Free energy of the Ising antiferromagnet in a field on the square lattice

The infinite square lattice has a site at each integer (x,y). Bonds join sites that differ by (1,0) or (0,1). Each site has a spin + or −, and δᵢⱼ is 1 for equal spins and 0 otherwise, while uᵢ is 1 for + and 0 for −. The Boltzmann weight has a factor (2/3)^δᵢⱼ for each bond and 3^uᵢ for each site. Up to a shift of the energy's zero, that is H = −ΣJσᵢσⱼ − hΣσᵢ with βJ = −0.203 and βh = 0.549. Bound κ = lim Z^(1/N), where Z sums these weights on a rectangle of N sites with free boundaries. The free energy per site is −kT ln κ.

Bounds are rounded outwards (lower ones down, upper ones up), and the gaps between them come from the printed numbers.

Let λₙ and μₙ be the growth factors of Z per row on an open strip and on a cylinder, with rows of n sites. Building Z column by column instead uses a matrix S that is symmetric, because the weights are mirror symmetric. Rayleigh's principle for S, with half of a strip as trial vector, gives κ^(n−m) ≥ λₙ/λₘ for odd m < n, and tr Sⁿ gives κⁿ ≤ μₙ for even n (Calkin–Wilf).

Each growth factor is the top eigenvalue of a transfer matrix T. Rows equivalent under spatial symmetry form one class. Entry (i, j) sums the weights of all rows of class j that can follow one of class i.

Strip of 1, on +, −: 3T = [6 3; 9 2], so λ₁ = (4 + √31)/3 ≈ 3.1893.
Strip of 2, on ++, +−, −−: 27T = [72 108 18; 108 117 12; 162 108 8] maps (29, 34, 39) to (6462, 7578, 8682), so 8682/39 ≤ 27λ₂ ≤ 7578/34. Numerically, λ₂ ≈ 8.2533.
Cylinder of 2, joined both ways round, on ++, +−, −−: 81T = [144 324 36; 216 351 24; 324 324 16] maps (26, 30, 33) to (14652, 16938, 18672), so 14652/26 ≤ 81μ₂ ≤ 18672/33. Numerically, μ₂ ≈ 6.9671.
Strip of 3, on +++, ++−, +−+, +−−, −+−, −−−: 243T = [864 1296 972 648 486 108; 1296 1404 1458 702 324 72; 1296 1944 648 432 729 72; 1944 2106 972 468 486 48; 1944 1296 2187 648 216 48; 2916 1944 1458 432 324 32] maps (34, 40, 39, 45, 47, 52) to (176742, 207648, 204543, 234642, 245037, 270098), so 207648/40 ≤ 243λ₃ ≤ 204543/39. Numerically, λ₃ ≈ 21.440.
Cylinder of 3, on +++, ++−, +−−, −−−: 729T = [1728 5832 2916 216; 2592 7128 2754 144; 3888 8262 2376 96; 5832 8748 1944 64] maps (19, 22, 25, 28) to (240084, 278946, 317724, 353656), so 353656/28 ≤ 729μ₃ ≤ 317724/25. Numerically, μ₃ ≈ 17.391.
Cylinder of 4, on ++++, +++−, ++−−, +−+−, +−−−, −−−−: 6561T = [20736 93312 46656 52488 23328 1296; 31104 120528 50544 56862 20412 864; 46656 151632 54756 52488 16848 576; 46656 151632 46656 70713 16848 576; 69984 183708 50544 56862 13392 384; 104976 209952 46656 52488 10368 256] maps (20, 23, 26, 27, 30, 33) to (5933736, 6884514, 7785936, 8067411, 8888814, 9878136), so 8888814/30 ≤ 6561μ₄ ≤ 7785936/26. Numerically, μ₄ ≈ 45.530.

Each eigenvalue lies between a Rayleigh quotient and the largest ratio (Tv)ᵢ/vᵢ of a positive vector (Collatz–Wielandt), and what follows uses those enclosures unrounded, or the exact values. The table takes the best m, and gives the least gap so far in ln κ over the estimated entropy, Δ ≈ 0.620 per site.
n | m | κ ≥ | κ ≤ | gap/Δ | time
2 | 1 | 2.5878 | 2.6396 | 3.2% | <0.01 s
3 | 1 | 2.5927 | – | 2.9% | <0.01 s
4 | 3 | 2.5965 | 2.5977 | 0.075% | <0.01 s
5 | 3 | 2.59663 | – | 0.066% | <0.01 s
6 | 5 | 2.596686 | 2.596719 | 0.0020% | <0.01 s
7 | 5 | 2.596687 | – | 0.0020% | <0.01 s
8 | 7 | 2.5966882 | 2.5966896 | 8.7×10⁻⁵% | <0.01 s
9 | 7 | 2.5966882 | – | 8.7×10⁻⁵% | <0.01 s
10 | 9 | 2.596688303 | 2.596688362 | 3.7×10⁻⁶% | 0.01 s
11 | 9 | 2.596688303 | – | 3.7×10⁻⁶% | <0.01 s
12 | 11 | 2.5966883040 | 2.5966883069 | 1.8×10⁻⁷% | 0.05 s

Parity matters here: λ₃/λ₂ = 2.5977 exceeds κ and μ₃^(1/3) = 2.5908 is below κ. The trial vector may also weight the states +, − along each side of the strip: (6, 7) lifts √(λ₃/λ₁) from 2.59279 to 2.59658, and (6, 7) lifts √(λ₅/λ₃) from 2.5966311 to 2.5966872.

Altogether 0.9542369039 ≤ ln κ ≤ 0.9542369051. With all weights raised to the powers 1 ∓ 0.0001, μ₁₂ gives κ ≤ 2.5966014515 and κ ≤ 2.5967751678. As ln κ is convex in that power, chords to κ ≥ 2.5966883040 bound its slope, the mean log weight per site: 0.334479 ≤ ⟨ln w⟩ ≤ 0.334513. So the entropy has 0.619723 ≤ ln κ − ⟨ln w⟩ ≤ 0.619758.